Certifying the spin gap of a truncated tetrahedron in the Hubbard model

The 12 sites have one orbital each, and the 18 bonds are 1–2–…–12, 1–3, 1–10, 2–7, 4–12, 5–12, 6–8 and 9–11. The Hamiltonian is H = −t Σ hᵢⱼ + U Σ nᵢ↑nᵢ↓, where hᵢⱼ = Σσ (c†ᵢσ cⱼσ + h.c.) hops along a bond. Here t = 1 and U = 2, so energies are in units of t.

For 11 electrons in this finite lattice model, E(S) is the lowest energy with total spin S. Which spin lies lowest, and by how much?

Bounds are rounded outwards (lower ones down, upper ones up, after a tiny safety margin that can shift even round values). Gaps and percentages come from the rounded numbers.

The one-electron levels are −3, −2 (three times), 0 (twice), 1 (three times) and 2 (three times), so 11 free electrons leave an open shell, with three in the two orbitals at 0. That level is spanned by |1⟩ − |3⟩ − |4⟩ + |5⟩ + |6⟩ − |8⟩ − |9⟩ + |10⟩ and |2⟩ − |3⟩ − |4⟩ + |7⟩ − |8⟩ − |9⟩ + |11⟩ + |12⟩. The table has the first four of the six possible spins.

S | multiplets | free electrons | E(S) ≤ (Lanczos vector)
1/2 | 339,768 | −18.00 | −13.623
3/2 | 283,140 | −17.00 | −12.876
5/2 | 94,380 | −14.00 | −10.737
7/2 | 13,728 | −11.00 | −8.398

The trial states suggest Δ = E(3/2) − E(1/2) ≈ 0.747, but a positive lower bound on Δ needs a lower bound on E(3/2) above −13.623. We minimize ⟨H⟩ over moments for which ⟨A†B⟩ is a positive semidefinite matrix, and verify the dual solution in interval arithmetic. The sector enters as ⟨A†Z⟩ = 0 for Z = Σnᵢ − 11 and the total Sᶻ − S and S⁺, which annihilate a multiplet's top state. Moments are averaged over the 24 permutations of the sites that preserve H. Rung 0 draws A and B from 1, cᵢσ, nᵢ, nᵢ↑nᵢ↓, cᵢ↑cᵢ↓ and the spins Sᵢ, and each later rung adds a family, all together with adjoints, spin-rotated images and i ↔ j.

rung | added | moments | seconds | E(1/2) ≥ | E(3/2) ≥ | Δ ≥ | Δ ≤
0 | – | 56 and 56 | 0.3 | −18.001 | −17.001 | −3.378 | 5.125
1 | nᵢ↓cᵢ↑ on the 12 sites | 78 and 78 | 0.2 | −14.490 | −13.604 | 0.019 | 1.614
2 | Sᶻᵢcⱼ↑ + S⁻ᵢcⱼ↓ on the 18 bonds | 200 and 200 | 0.8 | −13.979 | −13.270 | 0.353 | 1.103
3 | Sᶻᵢcₖ↑ + S⁻ᵢcₖ↓ on the 24 pairs i, k two bonds apart | 522 and 522 | 3.7 | −13.913 | −13.198 | 0.425 | 1.037
4 | nᵢcⱼ↑ on the 18 bonds | 827 and 827 | 11 | −13.875 | −13.147 | 0.476 | 0.999
5 | c†c and cc on all 66 pairs (the D, Q and G conditions) | 1406 and 1406 | 39 | −13.791 | −13.032 | 0.591 | 0.915
6 | c†ⱼ↓cᵢ↑cᵢ↓ on the 18 bonds | 1756 and 1756 | 61 | −13.753 | −13.004 | 0.619 | 0.877

Rung 1 is the first to prove Δ > 0, and the last bracket is 35% as wide as the expected gap. For the other spins, rung 1 without the condition on S⁺ gives E(S) ≥ −11.657 for all S ≥ 5/2. So the ground state is a doublet, and these bounds put every other spin at least 0.619 higher. The differences of each rung's two lower bounds, 0.886, 0.709, 0.715, 0.728, 0.759 and 0.749 from rung 1 on, are only estimates. At rung 6, a rotation-invariant mixture with only ⟨S²⟩ ≥ 15/4 has 788 moments and gives E(3/2) ≥ −13.350, a loss of 0.346. Keeping Sᶻ = 3/2 but dropping the condition on S⁺ gives −13.004, with no loss at these digits.

Some uncertified moments at rung 6, beside the symmetry-averaged trial states', are:

moment | S = 1/2, optimum | S = 1/2, trial | S = 3/2, optimum | S = 3/2, trial
⟨Sᶻ₁⟩ | 0.042 | 0.042 | 0.125 | 0.125
⟨h₁₂⟩ | 0.884 | 0.884 | 0.898 | 0.910
⟨h₁,₁₀⟩ | 1.109 | 1.129 | 0.921 | 0.919
electrons per orbital at −3.000 | 1.970 | 1.974 | 1.966 | 1.972
electrons per orbital at −2.000 | 1.956 | 1.963 | 1.942 | 1.958
electrons per orbital at 0.000 | 1.434 | 1.454 | 1.019 | 1.003
electrons per orbital at 1.000 | 0.070 | 0.047 | 0.362 | 0.355
electrons per orbital at 2.000 | 0.029 | 0.030 | 0.028 | 0.027

For other values of U the first rungs give these lower bounds on Δ.

U | E(1/2) ≤ | E(3/2) ≤ | difference | rung 1 | rung 2 | rung 3 | rung 4 | rung 5 | rung 6
−8 | −47.204 | −42.127 | 5.077 | 2.587 | 2.954 | 3.044 | 3.566 | 3.913 | 4.236
−2 | −23.633 | −22.170 | 1.463 | 0.801 | 0.880 | 0.950 | 1.083 | 1.319 | 1.362
1 | −15.656 | −14.800 | 0.856 | 0.601 | 0.704 | 0.745 | 0.766 | 0.818 | 0.827
4 | −10.481 | −9.901 | 0.580 | −1.053 | −0.255 | −0.134 | −0.050 | 0.056 | 0.117
8 | −7.184 | −6.852 | 0.332 | −1.971 | −0.846 | −0.682 | −0.525 | −0.496 | −0.410
16 | −5.052 | −4.908 | 0.144 | −2.025 | −0.973 | −0.807 | −0.573 | −0.551 | −0.438